A ladder of bounds on the lowest ¹A₁, ³A₁ and ³B₂ levels of He₄⁶⁺ (triangle with a tail, R = 1.25 bohr)

Two electrons move in the continuum around fixed nuclei: He(1), He(2) and He(3) form an equilateral triangle of side R, and He(4) is a distance R beyond He(3), on the line from the triangle's centre, where R = 1.25. In atomic units Ĥ = h₁ + h₂ + 1/r₁₂, with h = −∇²/2 − 2/r_He(1) − 2/r_He(2) − 2/r_He(3) − 2/r_He(4). Energies omit the nuclear repulsion, 4·4/1.25 + 2·4/2.415 ≈ 16.113. The point group is C2v, with He(1) at (0, 0.63, −0.85), He(2) at (0, −0.63, −0.85), He(3) at (0, 0, 0.23) and He(4) at (0, 0, 1.48). In each of the sectors ¹A₁ (totally symmetric), ³A₁ and ³B₂ (transforming like y), the levels are E₀ ≤ E₁ ≤ …, with each multiplet counted once. Enclose E₀.

Bounds are rounded outwards (lower ones and ρ down, upper ones up). Percentage gaps come from the printed numbers.

The simplest bound unites the centres. With the hydrogen-like g_A = −∇²/2 − 8/r_A, h = (1/4)g_He(1) + (1/4)g_He(2) + (1/4)g_He(3) + (1/4)g_He(4), so dropping the repulsion and filling each g's shells gives at least −64 for singlets (1s²) and −40 for triplets (1s 2s). The states of h below −2.16 are counted by the eigenvalues above 1 of its Birman–Schwinger kernel. Expanding that in 1540 Sturmians, with a bound on the rest, shows that eigenvalue number 17 is at most 0.965, so there are only 16: 8×a₁ + 4×b₂ + 3×b₁ + a₂. Gaussian orbitals |i⟩ approximate those, and 2×b₂ + 4×a₁ + b₁ + a₂ more allow for correlation. Bounds on their residuals prove h ≥ Σ eᵢ|i⟩⟨i| − 2.16(1 − P), where P projects on all 24. These are the main ones used below, with their radius about the centre of charge, their mean inverse distance from each kind of centre (which shows where they sit) and their e:

orbital | √⟨r²⟩ | ⟨1/r_He(1)⟩ | ⟨1/r_He(3)⟩ | ⟨1/r_He(4)⟩ | e
1a₁ | 0.879 | 1.15 | 1.69 | 0.65 | −7.102
2a₁ | 1.21 | 1.02 | 1.24 | 1.06 | −5.795
1b₂ | 1.25 | 1.49 | 0.83 | 0.44 | −5.159
3a₁ | 1.50 | 0.67 | 1.18 | 1.68 | −4.667
2b₂ | 1.6 | 0.69 | 0.83 | 0.71 | −3.422
4a₁ | 1.8 | 0.64 | 0.72 | 0.54 | −3.200

¹A₁ has 12·13/2 (a₁⊗a₁) + 6·7/2 (b₂⊗b₂) + 4·5/2 (b₁⊗b₁) + 2·3/2 (a₂⊗a₂) = 112 configurations. ³A₁ has 12·11/2 (a₁⊗a₁) + 6·5/2 (b₂⊗b₂) + 4·3/2 (b₁⊗b₁) + 2·1/2 (a₂⊗a₂) = 88 configurations. ³B₂ has 12·6 (a₁⊗b₂) + 4·2 (b₁⊗a₂) = 80 configurations. Without repulsion a configuration has its bare energy, the sum of its e. A state with an electron outside P is only known to lie above −7.102 − 2.16 = −9.262, a ceiling on every bound from these orbitals. Bazley's projection restores part of the repulsion: by Cauchy–Schwarz, 1/r₁₂ is at least the operator that is (Q r₁₂ Q)⁻¹ on a set Q of configurations and 0 elsewhere, so that replacement lowers every level.

Alone in Q, a configuration is lifted by 1/⟨r₁₂⟩, which is less than its true ⟨1/r₁₂⟩, while the others stay at their bare energies. The lowest few are:

sector | configuration | bare | ⟨r₁₂⟩ | bare + 1/⟨r₁₂⟩ | ⟨1/r₁₂⟩
¹A₁ | (1a₁)² | −7.102 − 7.102 = −14.204 | 1.102 | −13.30 | 1.19
¹A₁ | 1a₁ 2a₁ | −7.102 − 5.795 = −12.897 | 1.134 | −12.02 | 1.19
¹A₁ | 1a₁ 3a₁ | −7.102 − 4.667 = −11.769 | 1.623 | −11.15 | 0.933
¹A₁ | (2a₁)² | −5.795 − 5.795 = −11.590 | 1.536 | −10.94 | 0.925
³A₁ | 1a₁ 2a₁ | −7.102 − 5.795 = −12.897 | 1.630 | −12.28 | 0.704
³A₁ | 1a₁ 3a₁ | −7.102 − 4.667 = −11.769 | 1.716 | −11.19 | 0.674
³A₁ | 2a₁ 3a₁ | −5.795 − 4.667 = −10.462 | 2.043 | −9.97 | 0.609
³A₁ | 1a₁ 4a₁ | −7.102 − 3.200 = −10.302 | 1.891 | −9.77 | 0.610
³B₂ | 1a₁ 1b₂ | −7.102 − 5.159 = −12.261 | 1.488 | −11.59 | 0.764
³B₂ | 2a₁ 1b₂ | −5.795 − 5.159 = −10.954 | 1.720 | −10.37 | 0.671
³B₂ | 1a₁ 2b₂ | −7.102 − 3.422 = −10.524 | 1.732 | −9.95 | 0.675
³B₂ | 1b₂ 3a₁ | −5.159 − 4.667 = −9.826 | 2.081 | −9.35 | 0.573

With Q made of all configurations of the lowest orbitals (15 s in all), each sector's first two levels are bounded as follows:

orbitals | size of Q in ¹A₁ | E₀ ≥ | E₁ ≥ | size of Q in ³A₁ | E₀ ≥ | E₁ ≥ | size of Q in ³B₂ | E₀ ≥ | E₁ ≥
1 | 1 | −13.297 | −12.897 | 0 | −12.897 | −11.769 | 0 | −12.261 | −10.954
2 | 3 | −13.272 | −12.012 | 1 | −12.284 | −11.769 | 0 | −12.261 | −10.954
3 | 4 | −13.257 | −12.003 | 1 | −12.284 | −11.769 | 2 | −11.588 | −10.524
4 | 7 | −13.229 | −11.987 | 3 | −12.258 | −11.168 | 3 | −11.584 | −10.524
6 | 10 | −13.223 | −11.981 | 4 | −12.256 | −11.168 | 6 | −11.579 | −10.356
9 | 21 | −13.206 | −11.955 | 12 | −12.245 | −11.161 | 10 | −11.569 | −10.350
16 | 53 | −13.196 | −11.946 | 37 | −12.240 | −11.146 | 35 | −11.555 | −10.338
20 | 81 | −13.181 | −11.925 | 61 | −12.235 | −11.142 | 54 | −11.543 | −10.332
24 | 112 | −13.168 | −11.910 | 88 | −12.227 | −11.127 | 80 | −11.539 | −10.325

For a normalized ψ of K symmetrized correlated Gaussians, λ = ⟨Ĥ⟩ is an upper bound and r = (Ĥ − λ)ψ is the residual. If λ < ρ ≤ E₁, then (Ĥ − E₀)(Ĥ − ρ) ≥ 0, which gives Temple's E₀ ≥ λ − ‖r‖²/(ρ − λ). Even with half its kinetic energy, h is certified to stay above −9.5. So with T the electrons' kinetic energy and any s > 0, Ĥ + c ≥ (T + s)/2 for c = 19 + s/2. Dividing the product by Ĥ + c discounts the residual's short wavelengths, and gives the weighted bound E₀ ≥ λ − μ(ρ + c)/(ρ − λ) for a certified μ ≥ 2⟨r|(T + s)⁻¹|r⟩. Both norms are rounded up far enough to cover the rounding of λ.

¹A₁ has ρ = −11.91, s = 2 and c = 20:

K | λ | ‖r‖² | μ | Temple's bound | weighted bound | seconds
4 | −12.958 | 9.66 | 0.286 | −22.18 | −15.166 | 0.3
8 | −13.049 | 7.29 | 0.130 | −19.45 | −13.973 | 0.6
16 | −13.091 | 4.85 | 0.0429 | −17.20 | −13.385 | 1.4
32 | −13.1061 | 2.66 | 0.00920 | −15.33 | −13.1684 | 2.5
64 | −13.1089 | 1.32 | 0.00153 | −14.21 | −13.1193 | 6.5
128 | −13.10944 | 0.513 | 0.000154 | −13.538 | −13.11048 | 24
256 | −13.109492 | 0.202 | 1.88×10⁻⁵ | −13.278 | −13.109619 | 93

In the last row ρ − λ = 1.199492, so the weighted bound subtracts 1.88×10⁻⁵·8.09/1.199492 ≤ 0.000127.

³A₁ has ρ = −11.127, s = 2 and c = 20:

K | λ | ‖r‖² | μ | Temple's bound | weighted bound | seconds
4 | −12.016 | 10.7 | 0.344 | −24.1 | −15.450 | 0.3
8 | −12.140 | 8.26 | 0.151 | −20.30 | −13.463 | 0.6
16 | −12.194 | 5.21 | 0.0403 | −17.08 | −12.530 | 1.3
32 | −12.2090 | 2.80 | 0.00797 | −14.80 | −12.2744 | 2.8
64 | −12.2118 | 1.17 | 0.00132 | −13.30 | −12.2226 | 8.2
128 | −12.21232 | 0.514 | 0.000142 | −12.686 | −12.21349 | 25
256 | −12.212374 | 0.193 | 1.85×10⁻⁵ | −12.391 | −12.212526 | 97

In the last row ρ − λ = 1.085374, so the weighted bound subtracts 1.85×10⁻⁵·8.873/1.085374 ≤ 0.000152.

³B₂ has ρ = −10.325, s = 5 and c = 21.5:

K | λ | ‖r‖² | μ | Temple's bound | weighted bound | seconds
4 | −11.348 | 9.78 | 0.224 | −20.91 | −13.795 | 0.3
8 | −11.455 | 7.33 | 0.0928 | −17.95 | −12.373 | 0.7
16 | −11.497 | 4.34 | 0.0275 | −15.21 | −11.760 | 1.4
32 | −11.5080 | 2.69 | 0.00624 | −13.79 | −11.5670 | 3.3
64 | −11.51071 | 1.26 | 0.000975 | −12.58 | −11.51990 | 8.3
128 | −11.511074 | 0.457 | 0.000105 | −11.897 | −11.512064 | 28
256 | −11.511110 | 0.179 | 1.57×10⁻⁵ | −11.663 | −11.511258 | 100

In the last row ρ − λ = 1.186110, so the weighted bound subtracts 1.57×10⁻⁵·11.175/1.186110 ≤ 0.000148.

Here are the lower bounds together. In brackets is each one's gap to the best upper bound, relative to the ionization energy (the ion's ground energy, from a separate trial function, less this level's upper bound: −7.100 + 13.109 = 6.009 for ¹A₁, −7.100 + 12.212 = 5.112 for ³A₁, −7.100 + 11.511 = 4.411 for ³B₂).

method | ¹A₁ | ³A₁ | ³B₂
united centres | −64 (847%) | −40 (544%) | −40 (646%)
bare | −14.204 (18%) | −12.897 (13%) | −12.261 (17%)
Bazley, one configuration | −13.297 (3.1%) | −12.284 (1.4%) | −11.589 (1.8%)
Bazley, 24 orbitals | −13.168 (0.97%) | −12.227 (0.29%) | −11.539 (0.63%)
Temple | −13.278 (2.8%) | −12.391 (3.5%) | −11.663 (3.4%)
weighted | −13.109619 (0.0021%) | −12.212526 (0.0030%) | −11.511258 (0.0034%)
E₀ ∈ | [−13.109619, −13.109492] | [−12.212526, −12.212374] | [−11.511258, −11.511110]

³A₁ − ¹A₁ is in [0.896966, 0.897245], and the first row whose bound on ³A₁ proves that order is "bare". ³B₂ − ¹A₁ is in [1.598234, 1.598509], and the first row whose bound on ³B₂ proves that order is "bare". Adding at least 16.112 for the centres puts ¹A₁ above 3.002, at least 7.002 above separated ground-state He⁺ + He⁺ + He²⁺ + He²⁺ (−2 − 2 = −4). Adding at least 16.112 for the centres puts ³A₁ above 3.899, at least 7.899 above separated ground-state He⁺ + He⁺ + He²⁺ + He²⁺. The lowest triplet is ³A₁, as the same methods give ³B₂ ≥ −11.511258, ³B₁ ≥ −10.436 and at least −9.262 in every other sector. The last trial functions have these means, which are not bounds (Σ runs over the electrons, and equivalent centres are averaged):

state | kinetic energy | r₁₂ | 1/r₁₂ | Σ1/r_He(1) | Σ1/r_He(3) | Σ1/r_He(4)
¹A₁ | 3.983 | 1.27 | 1.000 | 2.290 | 3.133 | 1.333
³A₁ | 4.797 | 1.74 | 0.655 | 2.121 | 2.763 | 1.827
³B₂ | 5.256 | 1.56 | 0.724 | 2.573 | 2.483 | 1.117